Flux 0 or π in the Hubbard model on the two-leg ladder

Spin-½ electrons move on an infinite one-dimensional lattice with sites A and B in each cell. Each cell's bonds, with the far end's cell offset in brackets, are of two types:
  α (legs): A–A(1), B–B(1)
  β (rungs): A–B
Each site has three bonds.

  H = −Σ_bonds t T_ij + Σ_sites U d_i,

with T_ij = Σ_σ (c†_iσ c_jσ + h.c.), n_i = n_i↑ + n_i↓ and d_i = n_i↑ n_i↓. Here t = 1 and U = 8. In a second model t has the opposite sign on B–B(1), in every cell. Which has the lower ground-state energy per site e, at n = 1/4, 1/2, 3/4, 1 and 5/4 electrons per site?

Bounds are rounded outwards (lower ones down, upper ones up). Gaps come from the printed numbers.

Only the product of signs around a ring matters. The mean diagonal element of the k-th power of the matrix −t_ij sums closed walks of k steps. For k = 2 to 6 it is 3, 0, 19, 0 and 141 in the first model, and 3, 0, 11, 0 and 45 in the second, so rings of four sites tell them apart.

Lower bounds come from Anderson's argument. In a symmetry-averaged state equivalent terms have equal means, so one cell of H − μ Σ n_i has the same mean as any cluster operator h with the same total coefficient for each type of term. That mean is at least the lowest level of h over all particle numbers. All sites are equivalent. In the second model the symmetries may change signs of c, so within a type a hopping on a reversed bond counts with a minus sign. The coefficients are optimized on the sites A0 B0 A1 B1, and then on A0 B0 A1 B1 A2 B2 A3 B3, there with T_ij and S_i·S_j allowed on further pairs (S_i the spin at i), in 5 s a point. Sites are named by position, so B1 is site B of cell 1. Upper bounds are from matrix-product states of bond dimension up to 56. The gap between the two is given relative to the energy that the upper bound gains over uncorrelated sites, filled at random so as to minimize just the on-site terms.

For the first model at n = 3/4, with sites numbered from 1 as listed, the coefficients on four sites, at μ = 0.5, round to
  h = −2(T_13 + T_24)/2 − (T_12 + T_34)/2 + 16(d_1 + d_2 + d_3 + d_4)/4 − (n_1 + n_2 + n_3 + n_4)/4.
With 0, 1, 2, … electrons the lowest levels are about 0.00, −1.75, −3.028, −3.028, −2.71, 0.47, 3.97, 8.75, 14.00. The proved minimum gives e ≥ [−3.0282 + 0.5 × 1.5]/2 ≥ −1.140.

For the second, the coefficients on four sites, at μ = 0.06, round to
  h = −T_13 + T_24 − (T_12 + T_34)/2 + 8(d_1 + d_3)/2 + 8(d_2 + d_4)/2 − 0.06(n_1 + n_3)/2 − 0.06(n_2 + n_4)/2.
The levels are about 0.00, −1.15, −2.296, −2.295, −2.00, 1.64, 5.58, 10.67, 15.76. The proved minimum gives e ≥ [−2.2961 + 0.06 × 1.5]/2 ≥ −1.104. A separate certificate, not shown, has less rounded coefficients, and its own minimum over all particle numbers gives −1.103.

The table's other lower bounds, including all those on 8 sites, come from separate certificates that are not shown. Unless stated otherwise, what follows uses the better lower bound in each row.
n | model | lower bound, 4 sites | lower bound, 8 sites | upper bound | uncorrelated sites | gap
1/4 | first | −0.751 | −0.697 | −0.647 | 0 | 7.7%
1/4 | second | −0.560 | −0.560 | −0.516 | 0 | 8.5%
1/2 | first | −1.265 | −0.984 | −0.915 | 0 | 7.5%
1/2 | second | −1.119 | −0.925 | −0.853 | 0 | 8.4%
3/4 | first | −1.140 | −0.895 | −0.793 | 0 | 13%
3/4 | second | −1.103 | −0.920 | −0.834 | 0 | 10%
1 | first | −0.856 | −0.457 | −0.425 | 0 | 7.5%
1 | second | −0.942 | −0.514 | −0.484 | 0 | 6.2%
5/4 | first | 0.860 | 1.105 | 1.207 | 2.000 | 13%
5/4 | second | 0.897 | 1.080 | 1.166 | 2.000 | 10%

The second energy minus the first lies, at
  n = 1/4: between −0.560 + 0.647 = 0.087 and −0.516 + 0.697 = 0.181, so the first model is lower.
  n = 1/2: between −0.925 + 0.915 = −0.01 and −0.853 + 0.984 = 0.131, so these bounds do not decide. The trial energies differ by 0.062.
  n = 3/4: between −0.920 + 0.793 = −0.127 and −0.834 + 0.895 = 0.061, so these bounds do not decide. The trial energies differ by −0.041.
  n = 1: between −0.514 + 0.425 = −0.089 and −0.484 + 0.457 = −0.027, so the second model is lower.
  n = 5/4: between 1.080 − 1.207 = −0.127 and 1.166 − 1.105 = 0.061, so these bounds do not decide. The trial energies differ by −0.041.
The 4-site bounds already decide n = 1/4. By continuity the two energies cross between n = 1/4 and 1.